Effective mass along ∇x from the ground state's density, in a simple cubic lattice with space group P4̄3m

In the infinite continuum, H = −∇² + (∇²√ρ)/√ρ has ground state √ρ, where

ρ = 1 − 0.5 C₁ + 0.15 C₂
C₁ = sin x sin y sin z
C₂ = cos 2x cos y + cos 2x cos z + cyclic

For small k along ∇x the lowest band is φ|k|². Bound φ = m/m*, which is also a mean-field condensate's superfluid fraction at this density. “+ cyclic” adds the two images, under x → y → z → x, of all the terms before it in its sum.

Bounds are rounded outwards (lower ones down, upper ones up). Percentages come from the printed numbers.

For periodic u, the state √ρ exp(iκ(x + u)) has energy κ²J, where J = ⟨ρ|∇(x + u)|²⟩ is a mean over the cell. The best u is exact to order κ², so φ = min J. Subdividing the cell proves 0.09 ≤ ρ ≤ 1.91, so φ ≥ 0.09. By Cauchy–Schwarz, any conserved current also gives a lower bound. A uniform one gives φ ≥ 1/⟨1/ρ⟩ ≥ 0.91, and straight streamlines (Leggett) the mean of each line's harmonic mean, φ ≥ 0.93. At fixed x, ρ averages to 1, so no u(x) improves on φ ≤ 1.

Any u has a residual r = ∇·ρ∇(x + u), and correcting it would lower J by exactly ⟨r (−∇·ρ∇)⁻¹ r⟩. Replacing ρ there by its extremes puts the minimum between J − R/0.09 and J − R/1.91, where R = ⟨r (−∇²)⁻¹ r⟩. These 27 waves are needed, with −∇²f = tf:

wave | t | mean square
f₁ = cos x sin y sin z | 3 | 1/8
f₂ = sin 2x cos y + sin 2x cos z | 5 | 1/2
f₃ = sin x cos 2y + sin x cos 2z | 5 | 1/2
f₄ = sin x cos y + sin x cos z | 2 | 1/2
f₅ = sin y sin z | 2 | 1/4
f₆ = sin 2x | 4 | 1/2
f₇ = cos 2x sin y sin z | 6 | 1/8
f₈ = sin 2x cos y cos z | 6 | 1/8
f₉ = cos x sin 2y sin z + cos x sin y sin 2z | 6 | 1/4
f₁₀ = sin x cos 2y cos z + sin x cos y cos 2z | 6 | 1/4
f₁₁ = sin 2x cos 2y + sin 2x cos 2z | 8 | 1/2
f₁₂ = sin 3x cos y + sin 3x cos z | 10 | 1/2
f₁₃ = sin x cos 3y + sin x cos 3z | 10 | 1/2
f₁₄ = sin 3y sin z + sin y sin 3z | 10 | 1/2
f₁₅ = sin 2x cos 2y cos 2z | 12 | 1/8
f₁₆ = cos 3x sin 2y sin z + cos 3x sin y sin 2z | 14 | 1/4
f₁₇ = sin 3x cos 2y cos z + sin 3x cos y cos 2z | 14 | 1/4
f₁₈ = cos 2x sin 3y sin z + cos 2x sin y sin 3z | 14 | 1/4
f₁₉ = sin 2x cos 3y cos z + sin 2x cos y cos 3z | 14 | 1/4
f₂₀ = cos x sin 3y sin 2z + cos x sin 2y sin 3z | 14 | 1/4
f₂₁ = sin x cos 3y cos 2z + sin x cos 2y cos 3z | 14 | 1/4
f₂₂ = sin 4x | 16 | 1/2
f₂₃ = sin 4x cos y cos z | 18 | 1/8
f₂₄ = sin 3x cos 3y + sin 3x cos 3z | 18 | 1/2
f₂₅ = sin x cos 4y cos z + sin x cos y cos 4z | 18 | 1/4
f₂₆ = sin 4x cos 2y + sin 4x cos 2z | 20 | 1/2
f₂₇ = sin 2x cos 4y + sin 2x cos 4z | 20 | 1/2

∇x·∇C₁ = f₁ and ∇x·∇C₂ = −2 f₂ − f₃. So u = 0 has r = −0.5 f₁ − 0.3 f₂ − 0.15 f₃ and R = 0.5²×(1/8)/3 + 0.3²×(1/2)/5 + 0.15²×(1/2)/5 ≈ 0.02167, giving 0.759 ≤ φ ≤ 0.989, which gains nothing from below. Next vary u in f₁, f₂ and f₃.

−∇·(C₁∇f₁) = (1/4) f₆ − (1/2) f₁₁ + (3/4) f₁₅
−∇·(C₂∇f₁) = −f₇ + f₁₄ + (3/2) f₁₆ + (3/2) f₁₈ + (3/2) f₂₀
−∇·(C₁∇f₂) = f₉ − 2 f₁₆
−∇·(C₂∇f₂) = (1/4) f₄ + 3 f₈ + (3/2) f₁₀ + 2 f₁₁ + (5/4) f₁₂ + (5/4) f₁₃ + 6 f₁₅ + (7/2) f₁₇ + (7/2) f₁₉ + 4 f₂₂ + 9 f₂₃ + (9/4) f₂₄ + (5/2) f₂₆
−∇·(C₁∇f₃) = −f₅ + 2 f₇ + (3/2) f₁₄ − 2 f₁₈
−∇·(C₂∇f₃) = (1/4) f₄ + f₆ + (5/4) f₁₂ − (5/4) f₁₃ + 6 f₁₅ + (7/2) f₁₇ + (7/2) f₂₁ + (9/4) f₂₄ + (9/2) f₂₅ + (5/2) f₂₇

With coefficients c₁, c₂ and c₃, J = 1 + 0.125 c₁ + 0.3 c₂ + 0.15 c₃ + 0.375 c₁² + 2.5 c₂² + 2.5 c₃². Near its minimum, u = −0.17 f₁ − 0.06 f₂ − 0.03 f₃ has J ≈ 0.97834 and
r = 0.01 f₁ + 0.003375 f₄ + 0.015 f₅ − 0.01675 f₆ − 0.0555 f₇ + 0.027 f₈ − 0.03 f₉ + 0.0135 f₁₀ + 0.0605 f₁₁ + 0.016875 f₁₂ + 0.005625 f₁₃ + 0.003 f₁₄ + 0.01725 f₁₅ + 0.09825 f₁₆ + 0.04725 f₁₇ + 0.06825 f₁₈ + 0.0315 f₁₉ + 0.03825 f₂₀ + 0.01575 f₂₁ + 0.036 f₂₂ + 0.081 f₂₃ + 0.030375 f₂₄ + 0.02025 f₂₅ + 0.0225 f₂₆ + 0.01125 f₂₇.
Then R ≈ 0.000920 (its largest parts being 25% from f₁₁, 19% from f₁₆ and 9.0% from f₁₈), so 0.9681 ≤ φ ≤ 0.9779. The best u has the symmetry of ∇x·∇ρ, and all such waves up to a cutoff give:

symmetrized waves in u | J ≤ | φ ≥ | φ ≤ | width/(1 − φ) | time
9 with t ≤ 5 | 0.9783 | 0.9689 | 0.9779 | 40% | 1 ms
20 with t ≤ 9 | 0.9780 | 0.9720 | 0.9777 | 25% | 5 ms
46 with t ≤ 17 | 0.9775 | 0.9758 | 0.9774 | 7.0% | 2 ms
107 with t ≤ 30 | 0.97729 | 0.97709 | 0.97728 | 0.84% | 7 ms
247 with t ≤ 54 | 0.977265 | 0.977243 | 0.977264 | 0.092% | 9 ms
534 with t ≤ 94 | 0.9772610 | 0.9772586 | 0.9772609 | 0.010% | 33 ms

So 1.0232681 ≤ m*/m ≤ 1.0232707. Second order in ρ − 1 gives 1 − 0.02167, which is provably too high, by about 4.7% of 1 − φ.

Changing the modulation gives:

ρ | second order | certified φ
1 − 0.25 C₁ + 0.075 C₂ | 0.9946 | [0.9945, 0.9946]
1 + 0.15 C₂ | 0.9888 | [0.9883, 0.9884]
1 − 0.5 C₁ | 0.9896 | [0.9893, 0.9894]